Spectral gap of a quantum graph with nine vertices and 16 wires

The wires are AB, AD, AH, BC, BI, CD, CE, CF, DE, DG, EF, EH, FH, FI, GH, GI of length 1. The Hamiltonian is −d²/dx², with ψ continuous and outgoing slopes that add up to zero at each vertex, so λ₁ = 0. Bound the gap λ₂. Does deleting a wire raise it or lower it?

Bounds are rounded outwards (lower ones down, upper ones up). Percentages and ratios come from the printed bounds.

No single cut disconnects the graph, so rearrangement compares it with a ring of the same length 16: λ₂ ≥ π²/64 ≥ 0.154.

From above, take ψ linear on each wire, with A = 5, B = 11, C = −4, D = −3, E = −10, F = −4, G = 5, H = −3, I = 11.

wire | ℓ | ∫ψ′² | ∫ψ | ∫ψ²
AB | 1 | 36 | 8 | 67
AD | 1 | 64 | 1 | 19/3
AH | 1 | 64 | 1 | 19/3
BC | 1 | 225 | 7/2 | 31
BI | 1 | 0 | 11 | 121
CD | 1 | 1 | −7/2 | 37/3
CE | 1 | 36 | −7 | 52
CF | 1 | 0 | −4 | 16
DE | 1 | 49 | −13/2 | 139/3
DG | 1 | 64 | 1 | 19/3
EF | 1 | 36 | −7 | 52
EH | 1 | 49 | −13/2 | 139/3
FH | 1 | 1 | −7/2 | 37/3
FI | 1 | 225 | 7/2 | 31
GH | 1 | 64 | 1 | 19/3
GI | 1 | 36 | 8 | 67
all | 16 | 950 | 0 | 1739/3

Its mean is zero, so λ₂ ≤ 950/(1739/3) = 2850/1739 ≤ 1.639.

On all such functions, ∫ψ′² − 1.5∫ψ² has the diagonal (1.5, 1.5, 2, 2, 2, 2, 1.5, 2, 1.5) and the off-diagonals −1.25 for ℓ = 1. Of its pivots 1.50, 0.458, −1.41, 10.5, 2.57, 1.49, 1.12, 1.71, 0.461, one is negative, so these functions' gap exceeds 1.5. The rest of a general ψ vanishes at the vertices, adds its energy without a cross term, and costs at least π². By Cauchy–Schwarz, 1/λ₂ ≤ 1/1.5 + 1/π², so λ₂ ≥ 1.302. Dividing the wires into equal elements, the same two arguments give:

length | nodes | lower | upper | width/upper | time
1 | 9 | 1.40 | 1.64 | 15% | 1 ms
1/2 | 25 | 1.444 | 1.500 | 3.7% | 1 ms
1/4 | 57 | 1.452 | 1.467 | 1.0% | 3 ms
1/8 | 121 | 1.4543 | 1.4578 | 0.24% | 8 ms

On a wire of length ℓ, a solution of energy k² is fixed by its end values, which allows an exact count. The number of levels below k² is Σ⌊kℓ/π⌋ plus the number of negative Gaussian pivots of the vertex matrix with diagonal Σ cot kℓ and off-diagonals −1/sin kℓ.

Here every kℓ is below π, so only the pivots count.

k | pivots, A to I | count
1.2062 | 1.14, 0.144, −6.41, 4.83, 1.68, 0.702, 0.721, 0.946, 0.00039 | 1
1.2063 | 1.14, 0.144, −6.44, 4.83, 1.68, 0.701, 0.720, 0.945, −0.00080 | 2

The count alone gives 1.45491 ≤ λ₂ ≤ 1.45516, and its lower bound is 9.4 times the first one.

Deleting a wire removes both a connection and some length. The same count is repeated for each wire.

deleted | trial ψ at its vertices | new λ₂ ≥ | new λ₂ ≤ | change of midpoint
BC | 11, −4 | 1.0098 | 1.0099 | −31%
FI | −4, 11 | 1.0098 | 1.0099 | −31%
AD | 5, −3 | 1.1881 | 1.1882 | −18%
AH | 5, −3 | 1.0755 | 1.0756 | −26%
DG | −3, 5 | 1.0755 | 1.0756 | −26%
GH | 5, −3 | 1.1881 | 1.1882 | −18%
DE | −3, −10 | 1.2432 | 1.2433 | −15%
EH | −10, −3 | 1.2432 | 1.2433 | −15%
AB | 5, 11 | 1.0760 | 1.0761 | −26%
CE | −4, −10 | 1.3219 | 1.3220 | −9.1%
EF | −10, −4 | 1.3219 | 1.3220 | −9.1%
GI | 5, 11 | 1.0760 | 1.0761 | −26%
CD | −4, −3 | 1.2585 | 1.2586 | −14%
FH | −4, −3 | 1.2585 | 1.2586 | −14%
BI | 11, 11 | 1.0570 | 1.0571 | −27%
CF | −4, −4 | 1.2870 | 1.2871 | −12%

Among these, the largest fall is 31%, for BC or FI.